Quantum Max Cut on a graph with 7 vertices and 13 edges

On 7 qubits, hᵢⱼ = (1 − SWAPᵢⱼ)/2 projects on a singlet. Bound the top eigenvalue λ of Σ hᵢⱼ over the 13 edges 1–2, 1–4, 1–7, 2–3, 2–6, 3–4, 3–5, 3–6, 4–5, 4–6, 5–6, 5–7, 6–7.

Bounds are rounded outwards (lower ones down, upper ones up). Percentages come from the printed bounds, and the share of λ that the matching achieves is rounded down.

Any state's score bounds λ from below. A maximum cut, {1,3,5,6} | {2,4,7}, misses 3–5, 3–6, 5–6, and scores 10/2 as a product state. Singlets on the matching 1–7, 2–6, 3–5 leave 1/4 on the other edges, and score 3 + 10/4 = 5.5.

From above, a star of d edges has Σh ≤ (d+1)/2, so the positive parts of 2⟨h⟩ − 1 form a fractional matching. Its dual, yᵢ + yⱼ ≥ 1 with y = 1/2 on every vertex, gives λ ≤ (13 + 3.5)/2 = 8.25.

Squares of Hermitian operators are nonnegative, and expand by h² = h and {hᵢⱼ, hᵢₖ} = (hᵢⱼ + hᵢₖ − hⱼₖ)/2. Images are under (2 7)(3 5).
  (2 − (h₁₂ + h₁₄ + h₁₇))² = 4 − 2(h₁₂ + h₁₄ + h₁₇) − 0.5(h₂₄ + h₂₇ + h₄₇), weight 84
  (2 − (h₁₂ + h₂₃ + h₂₆))² = 4 − 2(h₁₂ + h₂₃ + h₂₆) − 0.5(h₁₃ + h₁₆ + h₃₆), weight 36, 2 images
  (2 − (h₂₃ + h₃₄ + h₃₅ + h₃₆))² = 4 − 1.5(h₂₃ + h₃₄ + h₃₅ + h₃₆) − 0.5(h₂₄ + h₂₅ + h₂₆ + h₄₅ + h₄₆ + h₅₆), weight 60, 2 images
  (3 − (h₁₄ + h₃₄ + h₄₅) − 2h₄₆)² = 9 − 3(h₁₄ + h₃₄ + h₄₅) − 5h₄₆ − 0.5(h₁₃ + h₁₅ + h₃₅) − (h₁₆ + h₃₆ + h₅₆), weight 24
  (2 − (h₂₆ + h₄₆ + h₆₇))² = 4 − 2(h₂₆ + h₄₆ + h₆₇) − 0.5(h₂₄ + h₂₇ + h₄₇), weight 30
  (3 − 2(h₂₃ + h₂₆ + h₃₆))² = 9 − 6(h₂₃ + h₂₆ + h₃₆), weight 13, 2 images
  (3 − 2(h₃₄ + h₃₅ + h₄₅))² = 9 − 6(h₃₄ + h₃₅ + h₄₅), weight 8
The weighted sum is ≥ 0, with constant 84×4 + 2×36×4 + 2×60×4 + 24×9 + 30×4 + 2×13×9 + 8×9 = 1746. Dropping non-edges, each coefficient of −h should reach 240:
  1–2, 1–7: 84×2 + 36×2 = 240
  1–4: 84×2 + 24×3 = 240
  2–3, 5–7: 36×2 + 60×1.5 + 13×6 = 240
  2–6, 6–7: 36×2 + 60×0.5 + 30×2 + 13×6 = 240
  3–4, 4–5: 60×1.5 + 60×0.5 + 24×3 + 8×6 = 240
  3–5: 2×60×1.5 + 24×0.5 + 8×6 = 240
  3–6, 5–6: 36×0.5 + 60×1.5 + 60×0.5 + 24×1 + 13×6 = 240
  4–6: 2×60×0.5 + 24×5 + 30×2 = 240
So λ ≤ 1746/240 = 7.275.

Diagonalization certifies 6.60775 ≤ λ ≤ 6.60776. Measured from the lower end, the stars are 25% off and these squares 10%. At level k of a hierarchy, a semidefinite program finds the best sum of squares of degree-k polynomials in Paulis or swaps:
  Pauli level 1 (13 moments): λ ≤ 9.1138, 38% off
  swap level 1 (70 moments): λ ≤ 6.8272, 3.3% off
  Pauli level 2 (70 moments): λ ≤ 6.7713, 2.5% off
  swap level 2 (127 moments, 0.4 s): λ ≤ 6.60776, <0.001% off

Uncertified ⟨h⟩ at swap level 1 (in brackets, the top eigenstate), for one edge of each symmetry class: 0.62 (0.64) on 1–2, 0.69 (0.69) on 1–4, 0.60 (0.35) on 2–3, 0.60 (0.65) on 2–6, 0.40 (0.24) on 3–4, 0.61 (0.95) on 3–5, 0.22 (0.27) on 3–6, 0.65 (0.66) on 4–6. The relaxation puts 7.767 on the 21 pairs within {1…7}, where a total spin ≥ 1/2 allows (7 − 1)(7 + 3)/8 = 7.5. That constraint alone gives 6.6455, closing 83% of the gap.

Total spin 7/2 scores 0. For each lower total spin S, the top eigenvalue, and its bound from swap level 1 with ⟨hS²⟩ = S(S+1)⟨h⟩ imposed:
  S = 5/2, irrep [6,1], dimension 7 − 1 = 6: x/2 ≈ 3.207, where x² − 10x + 23 = 0; bound 3.208
  S = 3/2, irrep [5,2], dimension 21 − 7 = 14: 5.330; bound 5.364
  S = 1/2, irrep [4,3], dimension 35 − 21 = 14: 6.608; bound 6.637
Only S = 1/2 has a bound reaching λ.

By the printed squares alone, the matching achieves 5.5/7.275 ≥ 75.6% of λ.